# Completing a square for each off-diagonal term: the π electrons of thionitrous acid with its S–N bond stretched to 1.90 Å

Thionitrous acid (HNOS, SMILES SN=O), with its S–N bond stretched from 1.68 to 1.90 Å. Bond lengths in Å: N–O 1.20. We keep 4 electrons in 3 atom-centred combinations of RHF/cc-pVDZ orbitals, and freeze the other 28. They are 1 = p(S), 2 = p(N), 3 = p(O).

H = Σ h_pq E_pq + ½ Σ (pq|rs) (E_pq E_rs − δ_qr E_ps), where E_pq = a†_p↑ a_q↑ + a†_p↓ a_q↓. It is defined by these rounded integrals, in units of 10 millihartree, with h_pq = h_qp and (pq|rs) = (qp|rs) = (rs|pq). Any others are zero.
h11 = −128, h22 = −146, h33 = −151, h12 = −6, h23 = −16
(11|11) = 47, (11|22) = 25, (11|33) = 19, (22|22) = 75, (22|33) = 39, (33|33) = 81
(23|23) = 1
(22|12) = −1, (22|23) = −1, (33|23) = −1

Proved bounds are rounded outwards, the gaps between them come from the printed numbers, and a number after “at most” is rounded up. Means, estimates and other approximate numbers below are rounded one at a time, so a list of them can miss its exact total in the last digit, and one that shows as zero may just be small. The bounds and gains that are used to compare choices come from unrounded coefficients, so a proof with rounded ones can differ from them. Choices that are combined are tuned again together, so their gains do not simply add.

The aim is to bound the lowest energy E with two up and two down electrons from below, by using the Cauchy–Schwarz inequality to trade every term that moves electrons for terms that only count them.

## A trial state

H is small enough to diagonalize numerically, so we use the ground state and its energy to choose a short trial state, allowing up to nine configurations and 30 determinants in all. For an upper bound, mix these configurations, where |2↑↓⟩ means a†_1↑ a†_1↓ a†_2↑ a†_3↓ acting on the vacuum, and so on:
φ1 = |2↑↓⟩ − |2↓↑⟩
φ2 = |202⟩
φ3 = |220⟩
φ4 = |↑2↓⟩ − |↓2↑⟩
φ5 = |↑↓2⟩ − |↓↑2⟩
The determinant |2↑↓⟩ has the energy −2·128 − 146 − 151 + 47 + 2·25 + 2·19 + 39 = −379. By the Slater–Condon rules, the lower triangle of ⟨φi|H + 379|φj⟩ is
φ1: 2
φ2: −34, 25
φ3: −34, 1, 53
φ4: 14, 0, 0, 58
φ5: 0, −12, 0, 36, 48
Take ψ = 50 φ1 + 39 φ2 + 22 φ3 − 10 φ4 + 9 φ5. Then ⟨ψ|H + 379|ψ⟩ = −156223 and ⟨ψ|ψ⟩ = 7367, so E ≤ −379 − 156223/7367 ≤ −400.20.

## The terms to pay for

Write a1 = a_1↑ and b1 = a_1↓, x1 = a1†a1 and y1 = b1†b1 for their occupations, x1′ = 1 − x1, and so on. Let D be the part of H that is diagonal in these occupations. The ground state can be taken even or odd under reversing all spins. Then a term and its mirror image have the same mean, so we add their coefficients, and we average over each determinant and its mirror image. Measured from −379, D has the values
|2↑↓⟩ 0, |↑↓2⟩ 24, |202⟩ 25, |↑2↓⟩ 29, |220⟩ 53, |022⟩ 95

The amplitude of a single hop can depend on the other occupations. Wherever the hop can act, we can rewrite it by using x + x′ = 1 and the fixed numbers of electrons: the x′ add up to 1 and the y′ add up to 1. We choose the form whose pieces will be cheapest, which usually means factors that are rarely 1 in ψ:
a2†a1: −12 − 2 y2 becomes −14 y1′ − 12 y2′ − 14 y3′
a3†a2: −32 − 2 y2 − 2 y3 becomes −36 y1′ − 34 y2′ − 34 y3′

The rest of H is then Σ t (X + X†), with these terms.

| term | X | t | 2t ⟨X⟩ in ψ |
| --- | --- | --- | --- |
| 1 | a2†b3†b2a3 | 1 | 0.68 |
| 2 | a3†b3†b2a2 | 1 | 0.23 |
| 3 | y1′a2†a1 | −14 | 0.00 |
| 4 | y2′a2†a1 | −12 | −1.14 |
| 5 | y3′a2†a1 | −14 | −1.90 |
| 6 | y1′a3†a2 | −36 | −0.88 |
| 7 | y2′a3†a2 | −34 | −18.00 |
| 8 | y3′a3†a2 | −34 | −10.15 |

## Choosing how to factor each term

If X = ±A†B, and α and β are positive with αβ ≥ t², then
α A†A + β B†B + t (X + X†) = (αA ± tB)†(αA ± tB)/α + (β − t²/α) B†B ≥ 0.
So the term can be traded for −α A†A − β B†B, which is diagonal. In a state where these two have the means p and q, the best ratio is α/β = q/p, and the trade costs 2|t| √(pq). We want the factoring with the smallest pq, among those with at most two fermion operators in each factor. To estimate p and q, use ψ, adding 0.001 to the probability of every determinant, without normalizing again, so that none is free.

Term 3, y1′a2†a1:
(b1†a2)†(b1†a1): ⟨x2y1′⟩ ≈ 0.0156 and ⟨x1y1′⟩ ≈ 0.0266, which costs about 0.57
−(a1†b1†)†(a2†b1†): ⟨x1′y1′⟩ ≈ 0.001 and ⟨x2′y1′⟩ ≈ 0.012, which costs about 0.10
(y1′)†(a2†a1): ⟨y1′⟩ ≈ 0.0276 and ⟨x1x2′⟩ ≈ 0.5598, which costs about 3.48
(a1†a2)†(y1′): ⟨x1′x2⟩ ≈ 0.0276 and ⟨y1′⟩ ≈ 0.0276, which costs about 0.77
Take −(a1†b1†)†(a2†b1†).

Term 5, y3′a2†a1:
(b3†a2)†(b3†a1): ⟨x2y3′⟩ ≈ 0.0813 and ⟨x1y3′⟩ ≈ 0.4070, which costs about 5.09
−(a1†b3†)†(a2†b3†): ⟨x1′y3′⟩ ≈ 0.0146 and ⟨x2′y3′⟩ ≈ 0.3404, which costs about 1.97
(y3′)†(a2†a1): ⟨y3′⟩ ≈ 0.4216 and ⟨x1x2′⟩ ≈ 0.5598, which costs about 13.60
(a1†a2)†(y3′): ⟨x1′x2⟩ ≈ 0.0276 and ⟨y3′⟩ ≈ 0.4216, which costs about 3.02
Take −(a1†b3†)†(a2†b3†).

Term 6, y1′a3†a2:
(b1†a3)†(b1†a2): ⟨x3y1′⟩ ≈ 0.01299 and ⟨x2y1′⟩ ≈ 0.01557, which costs about 1.02
−(a2†b1†)†(a3†b1†): ⟨x2′y1′⟩ ≈ 0.0120 and ⟨x3′y1′⟩ ≈ 0.0146, which costs about 0.95
(y1′)†(a3†a2): ⟨y1′⟩ ≈ 0.02757 and ⟨x2x3′⟩ ≈ 0.42162, which costs about 7.76
(a2†a3)†(y1′): ⟨x2′x3⟩ ≈ 0.55981 and ⟨y1′⟩ ≈ 0.02757, which costs about 8.94
Take −(a2†b1†)†(a3†b1†).

Term 7, y2′a3†a2:
(b2†a3)†(b2†a2): ⟨x3y2′⟩ ≈ 0.2195 and ⟨x2y2′⟩ ≈ 0.3523, which costs about 18.91
−(a2†b2†)†(a3†b2†): ⟨x2′y2′⟩ ≈ 0.2075 and ⟨x3′y2′⟩ ≈ 0.3404, which costs about 18.07
(y2′)†(a3†a2): ⟨y2′⟩ ≈ 0.5598 and ⟨x2x3′⟩ ≈ 0.4216, which costs about 33.04
(a2†a3)†(y2′): ⟨x2′x3⟩ ≈ 0.5598 and ⟨y2′⟩ ≈ 0.5598, which costs about 38.07
Take −(a2†b2†)†(a3†b2†).

Term 8, y3′a3†a2:
(b3†a3)†(b3†a2): ⟨x3y3′⟩ ≈ 0.3549 and ⟨x2y3′⟩ ≈ 0.0813, which costs about 11.55
−(a2†b3†)†(a3†b3†): ⟨x2′y3′⟩ ≈ 0.3404 and ⟨x3′y3′⟩ ≈ 0.0667, which costs about 10.25
(y3′)†(a3†a2): ⟨y3′⟩ ≈ 0.4216 and ⟨x2x3′⟩ ≈ 0.4216, which costs about 28.67
(a2†a3)†(y3′): ⟨x2′x3⟩ ≈ 0.5598 and ⟨y3′⟩ ≈ 0.4216, which costs about 33.04
Take −(a2†b3†)†(a3†b3†).

## Balancing the squares

Factor the other terms by the same rule. The bound will be the lowest value of what is left of D, so no determinant may be lowered too far. Each proof is tuned with a small margin for rounding and a slight preference for small α and β, which can lower its bound a little. With the ratios that suit ψ, |220⟩ would be left at about −25.6. Shifting the ratios numerically, to make the lowest value as high as possible, gives these.

| term | t | X | α A†A | β B†B | slack in ψ |
| --- | --- | --- | --- | --- | --- |
| 1 | 1 | (a3†b2†)†(a2†b3†) | x3′y2′ | x2′y3′ | 1.36 |
| 2 | 1 | (a2†b2†)†(a3†b3†) | 0.63 x2′y2′ | 1.6 x3′y3′ | 0.47 |
| 3 | −14 | −(a1†b1†)†(a2†b1†) | 117 x1′y1′ | 1.68 x2′y1′ | 0.02 |
| 4 | −12 | −(a1†b2†)†(a2†b2†) | 52.2 x1′y2′ | 2.76 x2′y2′ | 0.00 |
| 5 | −14 | −(a1†b3†)†(a2†b3†) | 71.7 x1′y3′ | 2.74 x2′y3′ | 0.00 |
| 6 | −36 | −(a2†b1†)†(a3†b1†) | 40.1 x2′y1′ | 32.32 x3′y1′ | 0.00 |
| 7 | −34 | −(a2†b2†)†(a3†b2†) | 44.6 x2′y2′ | 25.92 x3′y2′ | 0.00 |
| 8 | −34 | −(a2†b3†)†(a3†b3†) | 15.58 x2′y3′ | 74.2 x3′y3′ | 0.01 |

What is left of D is
|2↑↓⟩ −23.12, |↑↓2⟩ −22.99, |202⟩ −22.99, |↑2↓⟩ −23.01, |220⟩ −22.8, |022⟩ −22
Its lowest value gives E ≥ −379 − 23.12 = −402.12. That is at most 1.92 below the upper bound. The slacks in the table account for 1.86, and determinants that are left above the lowest for 0.05. Rounding accounts for the remaining 0.01.

## Looking for better squares

No ratios can do much better with these squares, because they can't rule out a mixture of determinants with about these probabilities, each including its mirror image, in which the terms lower the energy by as much as the squares allow:
|2↑↓⟩ 0.684, |↑↓2⟩ 0.021, |202⟩ 0.198, |↑2↓⟩ 0.026, |220⟩ 0.071, |022⟩ 0.00015
These are rounded, and any under 0.000001 are left out, so they may not add up to exactly 1.

A new square can help only if it rules that mixture out.
- Another factoring can help only if its pq is smaller for the mixture.
- Putting 1 = a†a + aa† between A† and B, for any spin orbital, gives factors with one more fermion operator, which lower fewer determinants.
- A square of two products lets its term lower the energy, whatever its sign in ψ. If the term doesn't really lower the energy, add a third product that cancels the other two on ψ. Its cross terms change other terms' coefficients.

For each term, we scan all the other factorings, and all the ways to insert 1 just once in its present factoring, to find which cost least for the mixture. We also scan the terms' factors for a third product that cancels well. The candidates are the most promising few of each kind, judged by their costs and by the terms' signs in ψ.

With the best unrounded ratios, the squares so far give about −402.06. Here are the candidates that the scan picks, with costs from the unrounded probabilities, and each with the rise from that when all the ratios are balanced again (computed, not proved).
1. Factor some of term 1 as −(b2†a2)†(b3†a3). Its cost for the mixture goes from 0.68 to 0.71. Rise: 0.00.
2. Square a3†b2† + a2†b3† + 2.6 a2†b2† for term 1. That term's full cost for the mixture is 0.68, and it contributes 0.68 in ψ. Rise: 1.35.
3. Factor some of term 6 as (b1†a3)†(b1†a2). Its cost for the mixture goes from 0.84 to 0.85. Rise: 0.00.
4. Square a2†b2† + a3†b2† − 0.22 a2†b3† for term 7. That term's full cost for the mixture is 17.68, and it contributes −18.00 in ψ. Rise: 0.00.
5. Square a2†b3† + a3†b3† + 0.72 a2†b2† for term 8. That term's full cost for the mixture is 10.63, and it contributes −10.15 in ψ. Rise: 0.46.
We add them in turn, largest rise first, and keep up to four that each gain more than 0.03 plus 6% of the gap to the upper bound, both alone and on top of those already kept. If together they close less than 15% of that gap, we keep none.
Take candidates 2 and 5, for a bound of about −400.23.

We scan again, and try four candidates, but none raises the bound by as much as 0.01 (computed, not proved).

## The improved proof

With |A|² = A†A, subtract
|a3†b2† + a2†b3† + 2.6 a2†b2†|², which takes x3′y2′ + x2′y3′ + 6.76 x2′y2′ from D
27|a2†b3† + a3†b3† + 0.72 a2†b2†|², which takes 27 x2′y3′ + 27 x3′y3′ + 13.9968 x2′y2′ from D
That leaves t = 0 for term 1, t = −18.44 for term 2, t = −9.36 for term 7 and t = −7 for term 8.

| term | t | X | α A†A | β B†B | slack in ψ |
| --- | --- | --- | --- | --- | --- |
| 2 | −18.44 | (a2†b2†)†(a3†b3†) | 10.7 x2′y2′ | 31.8 x3′y3′ | 0.00 |
| 3 | −14 | −(a1†b1†)†(a2†b1†) | 115 x1′y1′ | 1.71 x2′y1′ | 0.02 |
| 4 | −12 | −(a1†b2†)†(a2†b2†) | 49.5 x1′y2′ | 2.91 x2′y2′ | 0.00 |
| 5 | −14 | −(a1†b3†)†(a2†b3†) | 67.2 x1′y3′ | 2.92 x2′y3′ | 0.00 |
| 6 | −36 | −(a2†b1†)†(a3†b1†) | 39.1 x2′y1′ | 33.15 x3′y1′ | 0.00 |
| 7 | −9.36 | −(a2†b2†)†(a3†b2†) | 11.8 x2′y2′ | 7.43 x3′y2′ | 0.00 |
| 8 | −7 | −(a2†b3†)†(a3†b3†) | 3.23 x2′y3′ | 15.2 x3′y3′ | 0.00 |

What is left of D is
|2↑↓⟩ −21.29, |↑↓2⟩ −21.155, |202⟩ −21.1668, |↑2↓⟩ −21.175, |220⟩ −21, |022⟩ −20
Its lowest value gives E ≥ −379 − 21.29 = −400.29. That is at most 0.09 below the upper bound. The slacks in the table account for 0.02, the squares of three products for 0.00, and determinants that are left above the lowest for 0.05. Rounding accounts for the remaining 0.02.

## Result

So −400.29 ≤ E ≤ −400.20 is proved for this Hamiltonian. The window is 0.09 wide (about 0.90 millihartree), against the 21.2 by which the upper bound lies below the lowest determinant. Diagonalizing in floating point gives E ≈ −400.23, which isn't part of the proof.

# The same method for the out-of-plane π electrons of thionitrous acid with its S–N bond stretched to 3.50 Å

Thionitrous acid (HNOS, SMILES SN=O), with its S–N bond stretched from 1.68 to 3.50 Å. Bond lengths in Å: N–O 1.20. We keep 4 electrons in 3 atom-centred combinations of RHF/cc-pVDZ orbitals, and freeze the other 28. They are 1 = p(S), 2 = p(N), 3 = p(O).

H = Σ h_pq E_pq + ½ Σ (pq|rs) (E_pq E_rs − δ_qr E_ps), where E_pq = a†_p↑ a_q↑ + a†_p↓ a_q↓. It is defined by these rounded integrals, in units of 10 millihartree, with h_pq = h_qp and (pq|rs) = (qp|rs) = (rs|pq). Any others are zero.
h11 = −106, h22 = −129, h33 = −152, h23 = −16
(11|11) = 46, (11|22) = 15, (11|33) = 12, (22|22) = 75, (22|33) = 39, (33|33) = 82
(23|23) = 1
(22|23) = −1, (33|23) = −1

The aim is to bound the lowest energy E with two up and two down electrons from below, by using the Cauchy–Schwarz inequality to trade every term that moves electrons for terms that only count them.

## A trial state

H is small enough to diagonalize numerically, so we use the ground state and its energy to choose a short trial state, allowing up to nine configurations and 30 determinants in all. For an upper bound, mix these configurations, where |2↑↓⟩ means a†_1↑ a†_1↓ a†_2↑ a†_3↓ acting on the vacuum, and so on:
φ1 = |2↑↓⟩ − |2↓↑⟩
φ2 = |202⟩
φ3 = |220⟩
The determinant |2↑↓⟩ has the energy −2·106 − 129 − 152 + 46 + 2·15 + 2·12 + 39 = −354. By the Slater–Condon rules, the lower triangle of ⟨φi|H + 354|φj⟩ is
φ1: 2
φ2: −34, 14
φ3: −34, 1, 65
Take ψ = 20 φ1 + 19 φ2 + 8 φ3. Then ⟨ψ|H + 354|ψ⟩ = −26402 and ⟨ψ|ψ⟩ = 1225, so E ≤ −354 − 26402/1225 ≤ −375.55.

## The terms to pay for

The ground state can be taken even or odd under reversing all spins. Then a term and its mirror image have the same mean, so we add their coefficients, and we average over each determinant and its mirror image. Measured from −354, D has the values
|2↑↓⟩ 0, |↑↓2⟩ 13, |202⟩ 14, |↑2↓⟩ 32, |220⟩ 65, |022⟩ 103

The amplitude of a single hop can depend on the other occupations. Wherever the hop can act, we can rewrite it by using x + x′ = 1 and the fixed numbers of electrons: the x′ add up to 1 and the y′ add up to 1. We choose the form whose pieces will be cheapest, which usually means factors that are rarely 1 in ψ:
a3†a2: −32 − 2 y2 − 2 y3 becomes −36 y1′ − 34 y2′ − 34 y3′

The rest of H is then Σ t (X + X†), with these terms.

| term | X | t | 2t ⟨X⟩ in ψ |
| --- | --- | --- | --- |
| 1 | a2†b3†b2a3 | 1 | 0.65 |
| 2 | a3†b3†b2a2 | 1 | 0.25 |
| 3 | y1′a3†a2 | −36 | 0.00 |
| 4 | y2′a3†a2 | −34 | −21.09 |
| 5 | y3′a3†a2 | −34 | −8.88 |

## Choosing how to factor each term

Term 1, a2†b3†b2a3:
(b3a2)†(b2a3): ⟨x2y3⟩ ≈ 0.331 and ⟨x3y2⟩ ≈ 0.331, which costs about 0.66
−(b2†a2)†(b3†a3): ⟨x2y2′⟩ ≈ 0.329 and ⟨x3y3′⟩ ≈ 0.329, which costs about 0.66
(a3†a2)†(b3†b2): ⟨x2x3′⟩ ≈ 0.382 and ⟨y2y3′⟩ ≈ 0.382, which costs about 0.76
(b2†b3)†(a2†a3): ⟨y2′y3⟩ ≈ 0.624 and ⟨x2′x3⟩ ≈ 0.624, which costs about 1.25
−(a3†b3)†(a2†b2): ⟨x3′y3⟩ ≈ 0.329 and ⟨x2′y2⟩ ≈ 0.329, which costs about 0.66
(a3†b2†)†(a2†b3†): ⟨x3′y2′⟩ ≈ 0.328 and ⟨x2′y3′⟩ ≈ 0.328, which costs about 0.66
Take (a3†b2†)†(a2†b3†).

Term 3, y1′a3†a2:
(b1†a3)†(b1†a2): ⟨x3y1′⟩ ≈ 0.002 and ⟨x2y1′⟩ ≈ 0.002, which costs about 0.14
−(a2†b1†)†(a3†b1†): ⟨x2′y1′⟩ ≈ 0.001 and ⟨x3′y1′⟩ ≈ 0.001, which costs about 0.07
(y1′)†(a3†a2): ⟨y1′⟩ ≈ 0.003 and ⟨x2x3′⟩ ≈ 0.382, which costs about 2.44
(a2†a3)†(y1′): ⟨x2′x3⟩ ≈ 0.624 and ⟨y1′⟩ ≈ 0.003, which costs about 3.12
Take −(a2†b1†)†(a3†b1†).

Term 4, y2′a3†a2:
(b2†a3)†(b2†a2): ⟨x3y2′⟩ ≈ 0.2967 and ⟨x2y2′⟩ ≈ 0.3285, which costs about 21.23
−(a2†b2†)†(a3†b2†): ⟨x2′y2′⟩ ≈ 0.2957 and ⟨x3′y2′⟩ ≈ 0.3275, which costs about 21.16
(y2′)†(a3†a2): ⟨y2′⟩ ≈ 0.624 and ⟨x2x3′⟩ ≈ 0.382, which costs about 33.20
(a2†a3)†(y2′): ⟨x2′x3⟩ ≈ 0.6242 and ⟨y2′⟩ ≈ 0.6242, which costs about 42.45
Take −(a2†b2†)†(a3†b2†).

Term 5, y3′a3†a2:
(b3†a3)†(b3†a2): ⟨x3y3′⟩ ≈ 0.32853 and ⟨x2y3′⟩ ≈ 0.05424, which costs about 9.08
−(a2†b3†)†(a3†b3†): ⟨x2′y3′⟩ ≈ 0.3275 and ⟨x3′y3′⟩ ≈ 0.0532, which costs about 8.98
(y3′)†(a3†a2): ⟨y3′⟩ ≈ 0.3818 and ⟨x2x3′⟩ ≈ 0.3818, which costs about 25.96
(a2†a3)†(y3′): ⟨x2′x3⟩ ≈ 0.624 and ⟨y3′⟩ ≈ 0.382, which costs about 33.20
Take −(a2†b3†)†(a3†b3†).

## Balancing the squares

Factor the other terms by the same rule. With the ratios that suit ψ, |2↑↓⟩ would be left at about −24.0. Shifting the ratios numerically, to make the lowest value as high as possible, gives these.

| term | t | X | α A†A | β B†B | slack in ψ |
| --- | --- | --- | --- | --- | --- |
| 1 | 1 | (a3†b2†)†(a2†b3†) | x3′y2′ | x2′y3′ | 1.31 |
| 2 | 1 | (a2†b2†)†(a3†b3†) | 0.44 x2′y2′ | 2.3 x3′y3′ | 0.50 |
| 3 | −36 | −(a2†b1†)†(a3†b1†) | 36 x2′y1′ | 36 x3′y1′ | 0.00 |
| 4 | −34 | −(a2†b2†)†(a3†b2†) | 36.9 x2′y2′ | 31.33 x3′y2′ | 0.01 |
| 5 | −34 | −(a2†b3†)†(a3†b3†) | 13.48 x2′y3′ | 85.8 x3′y3′ | 0.00 |

What is left of D is
|2↑↓⟩ −23.405, |↑↓2⟩ −5, |202⟩ −23.34, |↑2↓⟩ 14, |220⟩ −23.1, |022⟩ 103
Its lowest value gives E ≥ −354 − 23.405 = −377.405. That is at most 1.86 below the upper bound. The slacks in the table account for 1.82, and determinants that are left above the lowest for 0.04.

## Looking for better squares

No ratios can do much better with these squares, because they can't rule out a mixture of determinants with about these probabilities, each including its mirror image, in which the terms lower the energy by as much as the squares allow:
|2↑↓⟩ 0.666, |202⟩ 0.282, |220⟩ 0.052
These are rounded, and any under 0.000001 are left out, so they may not add up to exactly 1.

With the best unrounded ratios, the squares so far give about −377.37. Here are the candidates that the scan picks, with costs from the unrounded probabilities, and each with the rise from that when all the ratios are balanced again (computed, not proved).
1. Factor some of term 1 as (b3a2)†(b2a3). Its cost for the mixture goes from 0.67 to 0.67. Rise: 0.00.
2. Square a3†b2† + a2†b3† + 2.1 a2†b2† for term 1. That term's full cost for the mixture is 0.67, and it contributes 0.65 in ψ. Rise: 1.32.
3. Factor some of term 2 as (b3a3)†(b2a2). Its cost for the mixture goes from 0.24 to 0.24. Rise: 0.00.
4. Square a2†b2† + a3†b2† − 0.05 a2†b3† for term 4. That term's full cost for the mixture is 20.84, and it contributes −21.09 in ψ. Rise: 0.00.
5. Square a2†b3† + a3†b3† + 0.63 a2†b2† for term 5. That term's full cost for the mixture is 8.95, and it contributes −8.88 in ψ. Rise: 0.48.
Take candidates 2 and 5, for a bound of about −375.56.

We scan again, and try four candidates, but none raises the bound by as much as 0.01 (computed, not proved).

## The improved proof

With |A|² = A†A, subtract
5.2|a3†b2† + a2†b3† + 2.1 a2†b2†|², which takes 5.2 x3′y2′ + 5.2 x2′y3′ + 22.932 x2′y2′ from D
1.6|a2†b3† + a3†b3† + 0.63 a2†b2†|², which takes 1.6 x2′y3′ + 1.6 x3′y3′ + 0.63504 x2′y2′ from D
That leaves t = −4.2 for term 1, t = −0.008 for term 2, t = −11.152 for term 4 and t = −32.4 for term 5.

| term | t | X | α A†A | β B†B | slack in ψ |
| --- | --- | --- | --- | --- | --- |
| 1 | −4.2 | (a3†b2†)†(a2†b3†) | 4.2 x3′y2′ | 4.2 x2′y3′ | 0.00 |
| 2 | −0.008 | (a2†b2†)†(a3†b3†) | 0.01 x2′y2′ | 0.01 x3′y3′ | 0.00 |
| 3 | −36 | −(a2†b1†)†(a3†b1†) | 36 x2′y1′ | 36 x3′y1′ | 0.00 |
| 4 | −11.152 | −(a2†b2†)†(a3†b2†) | 11.9 x2′y2′ | 10.46 x3′y2′ | 0.00 |
| 5 | −32.4 | −(a2†b3†)†(a3†b3†) | 12.4 x2′y3′ | 84.7 x3′y3′ | 0.01 |

What is left of D is
|2↑↓⟩ −21.63, |↑↓2⟩ −5, |202⟩ −21.47704, |↑2↓⟩ 14, |220⟩ −21.31, |022⟩ 103
Its lowest value gives E ≥ −354 − 21.63 = −375.63. That is at most 0.08 below the upper bound. The slacks in the table account for 0.01, the squares of three products for 0.00, and determinants that are left above the lowest for 0.06. Rounding accounts for the remaining 0.01.

## Result

So −375.63 ≤ E ≤ −375.55 is proved for this Hamiltonian. The window is 0.08 wide (about 0.80 millihartree), against the 21.55 by which the upper bound lies below the lowest determinant. Diagonalizing in floating point gives E ≈ −375.56, which isn't part of the proof.